Entropy of a five-state model with exclusions on the square lattice

Each site of the infinite square lattice is in one of the states a, b, c, d, e. Nearest neighbours must form one of the pairs aa, ab, ac, ad, bc, be, ee, in either order. All allowed configurations have weight 1. Bound κ = lim Z^(1/N), where Z sums these weights on a rectangle of N sites with free boundaries. The entropy per site is ln κ.

Bounds are rounded outwards (lower ones down, upper ones up), and the gaps between them come from the printed numbers.

Let λₙ and μₙ be the growth factors of Z per row on an open strip and on a cylinder, with rows of n sites. Building Z column by column instead uses a matrix S that is symmetric, because the weights are mirror symmetric. Rayleigh's principle for S, with half of a strip as trial vector, gives κ^(n−m) ≥ λₙ/λₘ for odd m < n, and tr Sⁿ gives κⁿ ≤ μₙ for even n (Calkin–Wilf).

Each growth factor is the top eigenvalue of a transfer matrix T. Rows equivalent under spatial symmetry form one class. Entry (i, j) sums the weights of all rows of class j that can follow one of class i. Rows that are forbidden, or that nothing can follow, are left out.

Strip of 1, on a, b, c, d, e: T = [1 1 1 1 0; 1 0 1 0 1; 1 1 0 0 0; 1 0 0 0 0; 0 1 0 0 1] has the characteristic factor x⁴ − 3x³ − x² + 5x − 1, so λ₁ ≈ 2.7508.
Strip of 2, on aa, ab, ac, ad, bc, be, ee: T = [1 2 2 2 2 0 0; 1 1 2 1 1 1 0; 1 2 1 1 1 0 0; 1 1 1 1 0 0 0; 1 1 1 0 1 1 0; 0 1 0 0 1 1 1; 0 0 0 0 0 2 1] maps (53, 40, 38, 26, 29, 15, 6) to (319, 239, 226, 157, 175, 90, 36), so 226/38 ≤ λ₂ ≤ 157/26. Numerically, λ₂ ≈ 5.9946. Closing it changes nothing, so μ₂ = λ₂.
Cylinder of 3, on aaa, aab, aac, aad, abc, bee, eee: T = [1 3 3 3 6 0 0; 1 2 3 2 4 0 0; 1 3 2 2 4 0 0; 1 2 2 2 2 0 0; 1 2 2 1 3 0 0; 0 0 0 0 0 2 1; 0 0 0 0 0 3 1] has the characteristic factor x² − 11x + 1, so μ₃ = (11 + 3√13)/2 ≈ 10.908.

Each eigenvalue lies between a Rayleigh quotient and the largest ratio (Tv)ᵢ/vᵢ of a positive vector (Collatz–Wielandt), and what follows uses those enclosures unrounded, or the exact values. The table takes the best m, and gives the least gap so far in ln κ over the entropy, Δ ≈ 0.819 per site. The time at n = 5 includes finding μ₅.
n | m | κ ≥ | κ ≤ | gap/Δ | time
2 | 1 | 2.1792 | 2.4484 | 14% | <0.01 s
3 | 1 | 2.2194 | – | 12% | <0.01 s
4 | 3 | 2.2654 | 2.2823 | 0.91% | 0.01 s
5 | 3 | 2.2660 | – | 0.88% | 0.04 s
6 | 5 | 2.2669 | 2.2692 | 0.12% | 0.4 s
7 | 5 | 2.2669 | – | 0.12% | 0.7 s
8 | 7 | 2.26697 | 2.26736 | 0.021% | 19 s

Parity matters here: μ₃^(1/3) = 2.218 is below κ. The trial vector may also weight the states a, b, c, d, e along each side of the strip: (4, 3, 3, 2, 1) lifts √(λ₃/λ₁) from 2.2194 to 2.2651, and (5, 4, 4, 3, 2) lifts √(λ₅/λ₃) from 2.26605 to 2.26696.

Altogether 0.81844 ≤ ln κ ≤ 0.81862. With activities exp(∓0.05) for state a, μ₈ gives κ ≤ 2.20247 and κ ≤ 2.33531. By convexity, with κ ≥ 2.26697, its share ρ of the sites obeys 0.577 ≤ ρ ≤ 0.595.